A ladder of bounds on the lowest ¹A₁, ³B₂ and ¹B₂ levels of Li₂H⁵⁺ (isosceles triangle with apex angle 90°, R = 0.6 bohr)

Two electrons move in the continuum around fixed nuclei: Li(1) and Li(2) are each a distance R from H, at an angle of 90°, where R = 0.6. In atomic units Ĥ = h₁ + h₂ + 1/r₁₂, with h = −∇²/2 − 3/r_Li(1) − 1/r_H − 3/r_Li(2). Energies omit the nuclear repulsion, 2·3/0.6 + 9/0.8485 ≈ 20.607. The point group is C2v, with Li(1) at (0, 0.42, −0.06), H at (0, 0, 0.36) and Li(2) at (0, −0.42, −0.06). In each of the sectors ¹A₁ (totally symmetric), ³B₂ (transforming like y) and ¹B₂, the levels are E₀ ≤ E₁ ≤ …, with each multiplet counted once. Enclose E₀.

Bounds are rounded outwards (lower ones and ρ down, upper ones up). Percentage gaps come from the printed numbers.

The simplest bound unites the centres. With the hydrogen-like g_A = −∇²/2 − 7/r_A, h = (3/7)g_Li(1) + (1/7)g_H + (3/7)g_Li(2), so dropping the repulsion and filling each g's shells gives at least −49 for singlets (1s²) and −30.625 for triplets (1s 2s). The states of h below −1.15 are counted by the eigenvalues above 1 of its Birman–Schwinger kernel. Expanding that in 1950 Sturmians, with a bound on the rest, shows that eigenvalue number 31 is at most 0.963, so there are only 30: 13×a₁ + 7×b₂ + 7×b₁ + 3×a₂. Gaussian orbitals |i⟩ approximate those, and 3×a₁ + 2×b₂ + a₂ + b₁ more allow for correlation. Bounds on their residuals prove h ≥ Σ eᵢ|i⟩⟨i| − 1.15(1 − P), where P projects on all 37. These are the main ones used below, with their radius about the centre of charge, their mean inverse distance from each kind of centre (which shows where they sit) and their e:

orbital | √⟨r²⟩ | ⟨1/r_Li(1)⟩ | ⟨1/r_H⟩ | e
1a₁ | 0.555 | 2.27 | 1.98 | −10.737
1b₂ | 0.714 | 2.28 | 1.45 | −7.664
2a₁ | 0.958 | 1.22 | 1.62 | −5.073
3a₁ | 1.5 | 0.92 | 0.90 | −3.871
2b₂ | 1.8 | 0.83 | 0.72 | −2.969
3b₂ | 1.6 | 0.80 | 0.78 | −2.795

¹A₁ has 16·17/2 (a₁⊗a₁) + 9·10/2 (b₂⊗b₂) + 8·9/2 (b₁⊗b₁) + 4·5/2 (a₂⊗a₂) = 227 configurations. ³B₂ has 16·9 (a₁⊗b₂) + 8·4 (b₁⊗a₂) = 176 configurations. ¹B₂ has 16·9 (a₁⊗b₂) + 8·4 (b₁⊗a₂) = 176 configurations. Without repulsion a configuration has its bare energy, the sum of its e. A state with an electron outside P is only known to lie above −10.737 − 1.15 = −11.887, a ceiling on every bound from these orbitals. Bazley's projection restores part of the repulsion: by Cauchy–Schwarz, 1/r₁₂ is at least the operator that is (Q r₁₂ Q)⁻¹ on a set Q of configurations and 0 elsewhere, so that replacement lowers every level.

Alone in Q, a configuration is lifted by 1/⟨r₁₂⟩, which is less than its true ⟨1/r₁₂⟩, while the others stay at their bare energies. The lowest few are:

sector | configuration | bare | ⟨r₁₂⟩ | bare + 1/⟨r₁₂⟩ | ⟨1/r₁₂⟩
¹A₁ | (1a₁)² | −10.737 − 10.737 = −21.474 | 0.7163 | −20.08 | 1.83
¹A₁ | 1a₁ 2a₁ | −10.737 − 5.073 = −15.810 | 0.9471 | −14.75 | 1.38
¹A₁ | (1b₂)² | −7.664 − 7.664 = −15.328 | 0.9018 | −14.22 | 1.60
¹A₁ | 1a₁ 3a₁ | −10.737 − 3.871 = −14.608 | 1.434 | −13.91 | 0.954
³B₂ | 1a₁ 1b₂ | −10.737 − 7.664 = −18.401 | 1.003 | −17.40 | 1.13
³B₂ | 1a₁ 2b₂ | −10.737 − 2.969 = −13.706 | 1.743 | −13.13 | 0.686
³B₂ | 1a₁ 3b₂ | −10.737 − 2.795 = −13.532 | 1.576 | −12.90 | 0.757
³B₂ | 1b₂ 2a₁ | −7.664 − 5.073 = −12.737 | 1.124 | −11.85 | 1.04
¹B₂ | 1a₁ 1b₂ | −10.737 − 7.664 = −18.401 | 0.6419 | −16.84 | 2.11
¹B₂ | 1a₁ 2b₂ | −10.737 − 2.969 = −13.706 | 1.734 | −13.13 | 0.773
¹B₂ | 1a₁ 3b₂ | −10.737 − 2.795 = −13.532 | 1.567 | −12.89 | 0.805
¹B₂ | 1b₂ 2a₁ | −7.664 − 5.073 = −12.737 | 1.098 | −11.83 | 1.17

With Q made of all configurations of the lowest orbitals (28 s in all), each sector's first two levels are bounded as follows:

orbitals | size of Q in ¹A₁ | E₀ ≥ | E₁ ≥ | size of Q in ³B₂ | E₀ ≥ | E₁ ≥ | size of Q in ¹B₂ | E₀ ≥ | E₁ ≥
1 | 1 | −20.078 | −15.810 | 0 | −18.401 | −13.706 | 0 | −18.401 | −13.706
2 | 2 | −20.019 | −15.810 | 1 | −17.405 | −13.706 | 1 | −16.844 | −13.706
3 | 4 | −20.009 | −14.755 | 2 | −17.404 | −13.706 | 2 | −16.841 | −13.706
4 | 5 | −20.002 | −14.755 | 2 | −17.404 | −13.706 | 2 | −16.841 | −13.706
6 | 12 | −19.968 | −14.749 | 4 | −17.378 | −13.706 | 4 | −16.820 | −13.706
9 | 18 | −19.961 | −14.738 | 13 | −17.368 | −13.119 | 13 | −16.774 | −13.095
13 | 34 | −19.955 | −14.698 | 21 | −17.368 | −13.119 | 21 | −16.773 | −13.095
30 | 153 | −19.938 | −14.681 | 112 | −17.356 | −13.100 | 112 | −16.752 | −13.074
33 | 179 | −19.926 | −14.668 | 140 | −17.336 | −13.090 | 140 | −16.689 | −13.060
37 | 227 | −19.837 | −14.611 | 176 | −17.304 | −13.068 | 176 | −16.586 | −13.022

For a normalized ψ of K symmetrized correlated Gaussians, λ = ⟨Ĥ⟩ is an upper bound and r = (Ĥ − λ)ψ is the residual. If λ < ρ ≤ E₁, then (Ĥ − E₀)(Ĥ − ρ) ≥ 0, which gives Temple's E₀ ≥ λ − ‖r‖²/(ρ − λ). Even with half its kinetic energy, h is certified to stay above −15.2. So with T the electrons' kinetic energy and any s > 0, Ĥ + c ≥ (T + s)/2 for c = 30.4 + s/2. Dividing the product by Ĥ + c discounts the residual's short wavelengths, and gives the weighted bound E₀ ≥ λ − μ(ρ + c)/(ρ − λ) for a certified μ ≥ 2⟨r|(T + s)⁻¹|r⟩. Both norms are rounded up far enough to cover the rounding of λ.

¹A₁ has ρ = −14.611, s = 5 and c = 32.9:

K | λ | ‖r‖² | μ | Temple's bound | weighted bound | seconds
4 | −19.626 | 30.0 | 0.214 | −25.61 | −20.407 | 0.3
8 | −19.713 | 20.4 | 0.0605 | −23.72 | −19.930 | 0.5
16 | −19.7335 | 9.54 | 0.0129 | −21.60 | −19.7796 | 1.1
32 | −19.73785 | 4.85 | 0.00168 | −20.684 | −19.74385 | 2.3
64 | −19.738432 | 1.74 | 0.000173 | −20.078 | −19.739050 | 6.3
128 | −19.7384896 | 0.843 | 1.69×10⁻⁵ | −19.903 | −19.7385499 | 22
256 | −19.73849480 | 0.374 | 2.61×10⁻⁶ | −19.8115 | −19.73850411 | 77

In the last row ρ − λ = 5.12749480, so the weighted bound subtracts 2.61×10⁻⁶·18.289/5.12749480 ≤ 0.00000931.

³B₂ has ρ = −13.068, s = 5 and c = 32.9:

K | λ | ‖r‖² | μ | Temple's bound | weighted bound | seconds
4 | −17.174 | 28.6 | 0.188 | −24.14 | −18.083 | 0.2
8 | −17.257 | 18.8 | 0.0477 | −21.75 | −17.483 | 0.6
16 | −17.2746 | 11.5 | 0.0108 | −20.01 | −17.3256 | 1
32 | −17.27836 | 5.52 | 0.00136 | −18.59 | −17.28477 | 2.5
64 | −17.278834 | 2.20 | 0.000144 | −17.802 | −17.279513 | 7.3
128 | −17.2788819 | 0.651 | 1.46×10⁻⁵ | −17.434 | −17.2789507 | 24
256 | −17.2788862 | 0.418 | 3.12×10⁻⁶ | −17.3782 | −17.2789009 | 84

In the last row ρ − λ = 4.2108862, so the weighted bound subtracts 3.12×10⁻⁶·19.832/4.2108862 ≤ 0.0000147.

¹B₂ has ρ = −13.022, s = 5 and c = 32.9:

K | λ | ‖r‖² | μ | Temple's bound | weighted bound | seconds
4 | −16.310 | 32.0 | 0.203 | −26.05 | −17.538 | 0.3
8 | −16.386 | 18.2 | 0.0775 | −21.80 | −16.844 | 0.5
16 | −16.413 | 11.4 | 0.0174 | −19.78 | −16.515 | 1.1
32 | −16.4195 | 6.14 | 0.00250 | −18.23 | −16.4342 | 2.4
64 | −16.42044 | 1.74 | 0.000292 | −16.933 | −16.42215 | 7.0
128 | −16.420536 | 0.899 | 2.70×10⁻⁵ | −16.686 | −16.420694 | 23
256 | −16.4205451 | 0.370 | 5.05×10⁻⁶ | −16.530 | −16.4205747 | 75

In the last row ρ − λ = 3.3985451, so the weighted bound subtracts 5.05×10⁻⁶·19.878/3.3985451 ≤ 0.0000296.

Here are the lower bounds together. In brackets is each one's gap to the best upper bound, relative to the ionization energy (the ion's ground energy, from a separate trial function, less this level's upper bound: −10.732 + 19.738 = 9.006 for ¹A₁, −10.732 + 17.278 = 6.546 for ³B₂, −10.732 + 16.420 = 5.688 for ¹B₂).

method | ¹A₁ | ³B₂ | ¹B₂
united centres | −49 (325%) | −30.625 (204%) | −49 (573%)
bare | −21.474 (19%) | −18.401 (17%) | −18.401 (35%)
Bazley, one configuration | −20.078 (3.8%) | −17.405 (1.9%) | −16.844 (7.4%)
Bazley, 37 orbitals | −19.837 (1.1%) | −17.304 (0.38%) | −16.586 (2.9%)
Temple | −19.8115 (0.81%) | −17.3782 (1.5%) | −16.530 (1.9%)
weighted | −19.73850411 (0.00010%) | −17.2789009 (0.00022%) | −16.4205747 (0.00052%)
E₀ ∈ | [−19.73850411, −19.73849480] | [−17.2789009, −17.2788862] | [−16.4205747, −16.4205451]

³B₂ − ¹A₁ is in [2.45959390, 2.45961791], and the first row whose bound on ³B₂ proves that order is "bare". ¹B₂ − ¹A₁ is in [3.31792010, 3.31795901], and the first row whose bound on ¹B₂ proves that order is "bare". Adding at least 20.606 for the centres puts ¹A₁ above 0.867, at least 9.867 above separated ground-state Li²⁺ + Li²⁺ + H⁺ (−9/2 − 9/2 = −9). Adding at least 20.606 for the centres puts ³B₂ above 3.327, at least 12.327 above separated ground-state Li²⁺ + Li²⁺ + H⁺. The lowest triplet is ³B₂, as the same methods give ³A₁ ≥ −14.803, ³B₁ ≥ −14.513 and ³A₂ ≥ −12.810. The last trial functions have these means, which are not bounds (Σ runs over the electrons, and equivalent centres are averaged):

state | kinetic energy | r₁₂ | 1/r₁₂ | Σ1/r_Li(1) | Σ1/r_H
¹A₁ | 9.147 | 0.784 | 1.630 | 4.442 | 3.865
³B₂ | 11.904 | 1.04 | 1.094 | 4.485 | 3.367
¹B₂ | 10.784 | 0.729 | 1.839 | 4.278 | 3.378